Energy bounds for the spin-½ XX chain with silver-mean bonds

An infinite chain has spins Sₙ of length ½ (ħ = 1). A bond of type A adds 0.5 (SˣₙSˣₙ₊₁ + SʸₙSʸₙ₊₁) to H, and one of type B adds SˣₙSˣₙ₊₁ + SʸₙSʸₙ₊₁. The letters are those of the infinite word that A → AAB, B → A generates. Bound the ground-state energy per site, e.

Bounds are rounded outwards (lower ones down, upper ones up). Gaps come from the printed bounds.

The word begins AABAABAAABAABAAABAABAABA. The letter counts transform by [[2, 1], [1, 0]], with leading eigenvalue 1 + √2, so A and B have frequencies √2/2 and (2 − √2)/2. Counting longer words in the substituted ones gives theirs likewise. Share each term equally among the windows of three spins that hold it. H is the sum of the windows' operators, so e is at least the mean of their lowest levels.

bonds | frequency | operator | lowest level
AA | −1 + √2 | 0.25 (Sˣ₁Sˣ₂ + Sʸ₁Sʸ₂) + 0.25 (Sˣ₂Sˣ₃ + Sʸ₂Sʸ₃) | −√2/8 ≈ −0.1768
AB | (2 − √2)/2 | 0.25 (Sˣ₁Sˣ₂ + Sʸ₁Sʸ₂) + 0.5 (Sˣ₂Sˣ₃ + Sʸ₂Sʸ₃) | −√5/8 ≈ −0.2795
BA | (2 − √2)/2 | 0.5 (Sˣ₁Sˣ₂ + Sʸ₁Sʸ₂) + 0.25 (Sˣ₂Sˣ₃ + Sʸ₂Sʸ₃) | −√5/8 ≈ −0.2795

So e ≥ −0.2370.

On four spins equal shares give −0.2461. Shares may depend on the word, if they still add up along the chain. These optimized and rounded ones do better:

bonds | frequency | operator | lowest level
AAA | (−4 + 3√2)/2 | 0.1 (Sˣ₁Sˣ₂ + Sʸ₁Sʸ₂) + 0.3 (Sˣ₂Sˣ₃ + Sʸ₂Sʸ₃) + 0.1 (Sˣ₃Sˣ₄ + Sʸ₃Sʸ₄) | −√13/20 ≈ −0.1803
AAB | (2 − √2)/2 | 0.1 (Sˣ₁Sˣ₂ + Sʸ₁Sʸ₂) + 0.25 (Sˣ₂Sˣ₃ + Sʸ₂Sʸ₃) + 0.25 (Sˣ₃Sˣ₄ + Sʸ₃Sʸ₄) | −√74/40 ≈ −0.2151
ABA | (2 − √2)/2 | 0.15 (Sˣ₁Sˣ₂ + Sʸ₁Sʸ₂) + 0.5 (Sˣ₂Sˣ₃ + Sʸ₂Sʸ₃) + 0.15 (Sˣ₃Sˣ₄ + Sʸ₃Sʸ₄) | −√34/20 ≈ −0.2915
BAA | (2 − √2)/2 | 0.25 (Sˣ₁Sˣ₂ + Sʸ₁Sʸ₂) + 0.25 (Sˣ₂Sˣ₃ + Sʸ₂Sʸ₃) + 0.1 (Sˣ₃Sˣ₄ + Sʸ₃Sʸ₄) | −√74/40 ≈ −0.2151

So e ≥ −0.2333.

On five spins equal shares give −0.2287. These optimized and rounded ones do better:

bonds | frequency | operator | lowest level
AAAB | (−4 + 3√2)/2 | 0.06 (Sˣ₁Sˣ₂ + Sʸ₁Sʸ₂) + 0.18 (Sˣ₂Sˣ₃ + Sʸ₂Sʸ₃) + 0.1 (Sˣ₃Sˣ₄ + Sʸ₃Sʸ₄) + 0.08 (Sˣ₄Sˣ₅ + Sʸ₄Sʸ₅) | −0.1458
AABA | (2 − √2)/2 | 0.08 (Sˣ₁Sˣ₂ + Sʸ₁Sʸ₂) + 0.2 (Sˣ₂Sˣ₃ + Sʸ₂Sʸ₃) + 0.42 (Sˣ₃Sˣ₄ + Sʸ₃Sʸ₄) + 0.14 (Sˣ₄Sˣ₅ + Sʸ₄Sʸ₅) | −0.2884
ABAA | (2 − √2)/2 | 0.14 (Sˣ₁Sˣ₂ + Sʸ₁Sʸ₂) + 0.42 (Sˣ₂Sˣ₃ + Sʸ₂Sʸ₃) + 0.2 (Sˣ₃Sˣ₄ + Sʸ₃Sʸ₄) + 0.08 (Sˣ₄Sˣ₅ + Sʸ₄Sʸ₅) | −0.2884
BAAA | (−4 + 3√2)/2 | 0.08 (Sˣ₁Sˣ₂ + Sʸ₁Sʸ₂) + 0.1 (Sˣ₂Sˣ₃ + Sʸ₂Sʸ₃) + 0.16 (Sˣ₃Sˣ₄ + Sʸ₃Sʸ₄) + 0.06 (Sˣ₄Sˣ₅ + Sʸ₄Sʸ₅) | −0.1373
BAAB | 3 − 2√2 | 0.08 (Sˣ₁Sˣ₂ + Sʸ₁Sʸ₂) + 0.08 (Sˣ₂Sˣ₃ + Sʸ₂Sʸ₃) + 0.08 (Sˣ₃Sˣ₄ + Sʸ₃Sʸ₄) + 0.08 (Sˣ₄Sˣ₅ + Sʸ₄Sʸ₅) | −(1 + √3)/25 ≈ −0.1093

So e ≥ −0.2221.

From above, cut the chain into blocks in symmetrized ground states, so that cut bonds average to zero. For example, open blocks have ground energies −0.250 for A, −0.500 for B, −0.559 for AAA, −0.791 for AAB and −0.707 for ABA. Optimized cuts give e ≤ −0.176 for blocks of up to 2 spins, −0.196 for 4, −0.202 for 6, −0.205 for 8, −0.207 for 10, −0.2081 for 12 and −0.2088 for 14. With up to six, the main blocks are BAAAB (30% of the spins), ABAA (18%) and BAABA (15%). After 8 substitutions A and B become blocks of 1393 and 577 spins that tile the chain with the frequencies of A and B. On them, matrix-product states of bond dimension 16 have energies of at most −297.16 and −122.83, so the mean energy over the mean length gives e ≤ −0.2132.

In the optimized lower bounds below, each window may pass to the next any operator on their common spins, which can beat the shares printed above. A gap is the distance to −0.2132, as a fraction of |e| ≈ 0.2132.

spins | words | equal shares | gap | optimized | gap | time
3 | 3 | −0.2370 | 11% | −0.2370 | 11% | 0.1 s
4 | 4 | −0.2461 | 15% | −0.233 | 9.3% | 0.3 s
5 | 5 | −0.2287 | 7.3% | −0.2216 | 3.9% | 0.5 s
6 | 6 | −0.232 | 8.8% | −0.2213 | 3.8% | 1 s
7 | 7 | −0.225 | 5.5% | −0.2175 | 2.0% | 9 s

Hence −0.2175 ≤ e ≤ −0.2132. The lower bound comes from the optimized windows of seven spins in this table, by a separate certificate that is not printed.